A strict-correlation bound on the ground state of four electrons hopping on 9 sites of a square lattice

A finite lattice model has four spin-polarized electrons, at most one per site. The sites are A (2,0), B (0,1), C (1,1), D (2,1), E (0,2), F (1,2), G (2,2), H (1,3), J (2,3):

      A
  B C D
  E F G
    H J

The softened Coulomb pair energy 240/(r + 1) is rounded to w = 120, 99, 80, 74, 63, 60, 58 at squared distances r² = 1, 2, 4, 5, 8, 9, 10. An attraction −w to J (−170 on the site itself) gives the rounded site energies v = A −60, B −63, C −74, D −80, E −74, F −99, G −120, H −120, J −170. With n_i counting the particles on site i, the Hamiltonian is Ĥ = T + Σ v_i n_i + W, where W is the total repulsion and T hops with amplitude −t = −30 along the bonds AD, BC, BE, CD, CF, DG, EF, FG, FH, GJ, HJ. E₀ is its lowest eigenvalue.

Bounds are rounded outwards (lower ones down, upper ones up). Gaps come from the printed numbers.

The pair energies are
   B   C   D   E   F   G   H   J
A 74  99 120  63  74  80  58  60
B    120  80 120  99  74  74  63
C        120  99 120  99  80  74
D             74  99 120  74  80
E                120  80  99  74
F                    120 120  99
G                         99 120
H                            120

Upper bounds. Without hopping, the best configuration (list of occupied sites) is ABHJ, with repulsion 74 + 58 + 60 + 74 + 63 + 120 = 449 and site energy −413, so E₀ ≤ 36. A trial vector from diagonalizing 126 states gives E₀ ≤ −58.79, with ⟨n⟩ = A 0.57, B 0.55, C 0.16, D 0.36, E 0.28, F 0.27, G 0.14, H 0.76, J 0.91. Gaps are relative to the 94.79 that hopping gains.

Lower bounds. For any potential u, Ĥ = (T + Σ (v_i + u_i) n_i) + (W − Σ u_i n_i). The first part describes free fermions, and is at least the sum of its lowest filled levels, which are rounded down here. The second is classical, and is at least its minimum over the 126 configurations.
1. Take u = 0. The filled levels sum to −202.32 − 153.97 − 130.69 − 104.63 = −591.61. The classical minimum is 449, at ABHJ. So E₀ ≥ −142.61 (gap 88%).
2. Take u = −v, which leaves bare hopping. The filled levels sum to −81.46 − 42.43 − 38.28 + 0.00 = −162.17. The classical minimum is 449 − 413 = 36, at ABHJ. So E₀ ≥ −126.17 (gap 71%).
3. Take the mean field of the trial occupations, Σ_{j≠i} w_ij ⟨n_j⟩, rounded and shifted: u = (0, 27, 121, 78, 84, 136, 138, 49, 18). The filled levels sum to −167.51 − 77.78 − 71.41 − 59.21 = −375.91. The classical minimum is 638 − 479 = 159, at CEFG. So E₀ ≥ −216.91 (gap 167%).
4. Maximize over u, which is Kohn–Sham theory with the strictly correlated functional, and round: u = (0, 20, 69, 49, 41, 101, 88, 74, 72). The filled levels sum to −126.77 − 93.32 − 79.19 − 46.16 = −345.44. The classical minimum is 469 − 193 = 276, at ABFJ (tied with ACHJ, AEFJ, AEGH, AEGJ, BDHJ and CEGJ). So E₀ ≥ −69.44 (gap 11%).

Before u is rounded, mixtures of the free ground states and of the classical minima share one density, A 0.54, B 0.61, C 0.17, D 0.38, E 0.31, F 0.34, G 0.20, H 0.53, J 0.93 (uncertified; rounding makes them total 4.01). The gap of 10.65 has two sources: the trial vector lies 1.74 above step 4's sum of levels and 8.91 above its classical minimum. Eight of the vector's likeliest configurations are
configuration | repulsion W | Σu | W − Σu above its minimum | probability
ABHJ | 74 + 58 + 60 + 74 + 63 + 120 = 449 | 166 | 7 | 0.181
BDHJ | 80 + 74 + 63 + 74 + 80 + 120 = 491 | 215 | 0 | 0.135
AEHJ | 63 + 58 + 60 + 99 + 74 + 120 = 474 | 187 | 11 | 0.100
ABFJ | 74 + 74 + 60 + 99 + 63 + 99 = 469 | 193 | 0 | 0.072
DEHJ | 74 + 74 + 80 + 99 + 74 + 120 = 521 | 236 | 9 | 0.070
ACHJ | 99 + 58 + 60 + 80 + 74 + 120 = 491 | 215 | 0 | 0.062
BDFJ | 80 + 99 + 63 + 99 + 80 + 99 = 520 | 242 | 2 | 0.047
AFHJ | 74 + 58 + 60 + 120 + 99 + 120 = 531 | 247 | 8 | 0.031

Changing the hopping, with u optimized anew and each gap relative to that hopping's gain:
t | E₀ ≥, with u = 0 | E₀ ≥, best u | E₀ ≤ | gap
2 | −60.5 | 35.2239 | 35.2466 | 3.0%
8 | −66.9 | 23.59 | 25.15 | 14%
20 | −101.4 | −23.43 | −15.60 | 15%
30 | −142.7 | −69.44 | −58.79 | 11%
80 | −393.3 | −324.96 | −307.46 | 5.1%
200 | −1034.6 | −966.25 | −944.12 | 2.3%